The transverse-field Ising model on a strip of 11 edge-sharing triangles, at Γ = 0.5

With Pauli matrices on 13 sites, H = C − Γ Σ Xᵢ and C = Σ J ZᵢZⱼ over 23 bonds:
J = 2 on 2–3, 2–4, 4–6, 6–8, 8–10, 10–12, 11–12
J = 1 on 1–2, 3–4, 3–5, 5–7, 7–9, 9–11, 10–11, 12–13
J = −1 on 1–3, 4–5, 5–6, 6–7, 7–8, 8–9, 9–10, 11–13
Bound the lowest energy E₀.

Bounds are rounded outwards (lower ones down, upper ones up), and the values g(b) are rounded down before they are summed. Errors come from the printed bounds.

C is least, −18, in 12 configurations, such as {1,3,4,8,9,12} down, which frustrates 3–4, 4–5, 5–7, 7–8, 9–10, 10–11. So −18 − 13×0.5 = −24.5 ≤ E₀ ≤ −18. Give each site half of its bonds' energy, of size at most ½Σ|J|. Xᵢ anticommutes with that, so E₀ ≥ −2×√(0.5² + 1²) − 3×√(0.5² + 2²) − 4×√(0.5² + 2.5²) − 4×√(0.5² + 3²) ≥ −30.785. That ignores frustration. Sharing out only 0.15C, and bounding the rest by C's minimum, E₀ ≥ −0.85×18 − 2×√(0.5² + 0.15²) − 3×√(0.5² + 0.3²) − 4×√(0.5² + 0.375²) − 4×√(0.5² + 0.45²) ≥ −23.285.

No off-diagonal element is positive, so E₀ ≥ min Hψ/ψ over configurations, for any ψ > 0 (Barta). Take ψ = r^(C/2) with r = 0.651. If flipping site i raises C by 2bᵢ, then Hψ/ψ = Σ g(bᵢ) with g(b) = −b/2 − 0.5×0.651ᵇ, which is at least −3.039 at b = 6, −2.559 at 5, −2.09 at 4, −1.638 at 3, −1.212 at 2, −0.826 at 1, −0.5 at 0, −0.269 at −1, −0.18 at −2, −0.313 at −3, −0.784 at −4, −1.777 at −5, −3.569 at −6. The worst configuration at 8 of the 21 values of C:
C | configurations | down spins of the worst | Hψ/ψ
−18 | 12 | {1,3,4,8,9,12} | g(6) + 2g(5) + g(4) + 2g(3) + 5g(2) + 2g(0) ≥ −20.583
−16 | 8 | {2,5,6,9,10} | g(6) + g(5) + 2g(4) + g(3) + 5g(2) + g(1) + g(0) + g(−1) ≥ −19.071
−14 | 120 | {1,3,4,8,12} | g(6) + 2g(5) + g(4) + g(3) + 4g(2) + g(1) + g(0) + 2g(−2) ≥ −18.419
−4 | 896 | {2,5,6,9} | g(5) + g(4) + g(3) + 4g(2) + 3g(0) + g(−1) + g(−5) + g(−6) ≥ −18.25
2 | 726 | {2,5,7,9,12} | 2g(5) + 2g(3) + 2g(2) + 4g(−2) + g(−4) + 2g(−6) ≥ −19.46
10 | 374 | {2,4,6,8,10,12} | 2g(3) + 2g(2) + 2g(1) + 5g(−4) + 2g(−6) ≥ −18.41
12 | 144 | {2,5,7,9} | g(5) + g(3) + g(2) + g(0) + g(−1) + 3g(−2) + g(−4) + g(−5) + 3g(−6) ≥ −19.986
22 | 8 | {5,7,9} | 2g(0) + 2g(−1) + 2g(−2) + g(−4) + 2g(−5) + 4g(−6) ≥ −20.512
The other 13 values of C give at least −19.461, so Barta's bound is E₀ ≥ −20.583.

The eigenvector certifies −19.38694 ≤ E₀ ≤ −19.38693. It has mean X ≈ 0.30, and weight ≈ 0.88 on the 12 minima of C. Optimized Barta and Rayleigh bounds, with sizes counted after symmetry, and errors from that upper end relative to the 1.38693 that it gains below −18:
  log ψ ∝ C (1 parameter): −20.579 (86%) and −18.869 (37%)
  a weight per bond (12 parameters, 0.1 s): −19.566 (13%) and −19.175 (15%)
  + ZᵢZⱼ at distance 2 (22 parameters, 0.4 s): −19.457 (5.1%) and −19.306 (5.8%)
  + all ZᵢZⱼ (42 parameters, 0.3 s): −19.439 (3.8%) and −19.371 (1.1%)
  + any function of each bᵢ (56 parameters, 2 s): −19.401 (1.0%) and −19.3795 (0.54%)
Minimizing ⟨H⟩ subject only to ⟨O†O⟩ ≥ 0 needs no enumeration. It gives −20.793 (101%; 133 moments) with O spanned by 1 and single Paulis, −19.909 (38%; 355 moments) with bond ZZ too and −19.3919 (0.36%; 2784 moments, 6 s) with all bond strings.

The two simple lower bounds at other fields, each retuned, with wC shared out among the sites and the rest bounded by C's minimum:
Γ | w | anticommutation ≥ | r | Barta ≥ | E₀ ≤
0.25 | 0.1 | −20.68 | 0.575 | −19.08 | −18.55
1 | 0.3 | −28.57 | 0.736 | −24.40 | −21.93
3 | 0.95 | −49.71 | 0.866 | −45.04 | −42.33
10 | 1 | −133.69 | 0.9528 | −132.12 | −131.06